A ±J spin glass on the square bilayer, repeating every 18 sites

The infinite square bilayer consists of the integer points (x, y, z) with z = 0 or 1, with metric R² = x² + y² + z². Spins σ = ±1 have H = −Σ J σσ′, with bonds on the pairs at R² = 1. The couplings have periods (3,0,0) and (0,3,0). A cell's sites are a (0,0,0), b (1,0,0), c (2,0,0), d (0,1,0), e (1,1,0), f (2,1,0), g (0,2,0), h (1,2,0), i (2,2,0), j (0,0,1), k (1,0,1), l (2,0,1), m (0,1,1), n (1,1,1), o (2,1,1), p (0,2,1), q (1,2,1), r (2,2,1). Two letters name a bond, which may cross into the next cell. Unless listed, J = 1.

Sample 1: J = −1 on ad, ag, aj, bc, be, bh, bk, ci, de, df, dm, fi, gp, hi, jm, kq, lo, mn, mo, no, or, pq, qr.
Sample 2: J = −1 on ac, ag, aj, be, dm, ef, eh, hi, jl, jm, lr.
Sample 3: J = −1 on ag, aj, bh, cf, ci, df, eh, hi, ir, jk, kl, lo, lr, mn, mp, pr, qr.
Sample 4: J = −1 on ab, aj, be, bh, ef, fo, gh, gp, hq, kn, mp, no.

Bound each sample's ground-state energy per cell, E₀, over all configurations of the infinite lattice.

Per cell, E = −S + 2W, where S is the sum of the strengths |J|, and W is that sum over the broken (positive) terms. A loop with a negative product of J is frustrated: it must break a bond. If such loops are weighted so that those through each term add to at most its strength, their total weight is at most W. Those tried here repeat no letter, and loops must close in the infinite lattice.

Sample 1 has S = 45. Its shortest candidates have 4 terms (abed, aclj, agpj, bhqk, cfol, cirl, dehg, denm, dfom, efon, girp, jlom, norq), and the best weights give W ≥ 6. Breaking bh, cl, de, gp, mo, no in every cell would pay for these, but gives agdmpj no break. Allowing up to 6 terms (121 candidates) gives 7.
The certificate puts weight 1/2 on agpj, abed, bhqk, cirl, dehg, dfom, efon, girp, jlom, norq, agdmpj, bhenqk, cihqrl, jlorpm. So E₀ ≥ −45 + 2·7 = −31.
Setting σ = +1 only on a, b, i, m, o, p, and reversing all spins with each step of (3,0,0), breaks de, fo, ir, jl, jp, kq, qr, so W = 7 and E₀ = −31. The shortest loops proved 86% of W. A ground state can break terms with spare strength only at zero density, and here these are ab, ac, ad, bc, be, cf, df, ef, fi, gh, gi, hi, jk, kl, kn, mn, pq.

Sample 2 has S = 45. Its shortest candidates have 4 terms (abed, abhg, abkj, acfd, aclj, admj, bcih, benk, cirl, dehg, denm, dfom, dgpm, efih, efon, ehqn, hirq, jknm, klrq), and the best weights give W ≥ 15/2. Breaking ab, ac, hi, lr in every cell and dg, dm, eh, en, fo, jm, kn in 1/2 of the cells would pay for these, but gives adfcig no break. Allowing up to 6 terms (115 candidates) gives 8.
The certificate puts weight 1 on jknm; 1/2 on abed, abhg, acfd, aclj, bcih, dgpm, dehg, dfom, ehqn, efon, hirq, klrq, cigpjl, klronq. So E₀ ≥ −45 + 2·8 = −29.
Setting σ = +1 only on a, d, e breaks ab, df, dg, en, hi, jl, jm, lr, so W = 8 and E₀ = −29. The shortest loops proved 94% of W. Strength is spare on ag, aj, bc, be, bk, cf, ef, fi, gi, ir, jp, lo, mo, mp, or, pq, pr.

Sample 3 has S = 45. Its shortest candidates have 4 terms (aclj, admj, bcfe, bcih, bclk, bhqk, cirl, dehg, denm, dfig, dfom, dgpm, ehqn, firo, hirq, jkqp, jlom, klrq, norq), and the best weights give W ≥ 7. Breaking bc, dg, dm, ir, jl, kq, nq in every cell would pay for these, but gives aclrpj no break. Allowing up to 6 terms (123 candidates) gives 8.
The certificate puts weight 1 on bcfe, cirl; 1/2 on admj, bhqk, dehg, denm, dfig, ehqn, jkqp, jlom, norq, adfolj, figpmo, mnorqp. So E₀ ≥ −45 + 2·8 = −29.
Setting σ = +1 only on c, i, j, l, m, and reversing all spins with each step of (3,0,0) or (0,3,0), breaks bc, dm, eh, fi, jl, kq, lr, qr, so W = 8 and E₀ = −29. The shortest loops proved 88% of W. Strength is spare on ab, ac, ag, bh, bk, gh, gp, hi, jk, jp, kl, kn, pr.

Sample 4 has S = 45. Its shortest candidates have 4 terms (abhg, aclj, admj, bcih, cfol, dehg, dfom, efih, efon, ehqn, firo, ghqp, girp, hirq, jknm, mnqp, morp, norq), and the best weights give W ≥ 7.
The certificate puts weight 1 on aclj, bcih, dehg, dfom, girp, jknm, norq. So E₀ ≥ −45 + 2·7 = −31.
Setting σ = +1 only on a, d, e, g, h, m, n, and reversing all spins with each step of (3,0,0), breaks fo, gh, hi, jl, jm, nq, pr, so W = 7 and E₀ = −31. Strength is spare on ab, ad, ag, be, bk, cf, ef, en, fi, hq, jp, kl, kq, lo, lr, mp, pq.

All this took 4 s.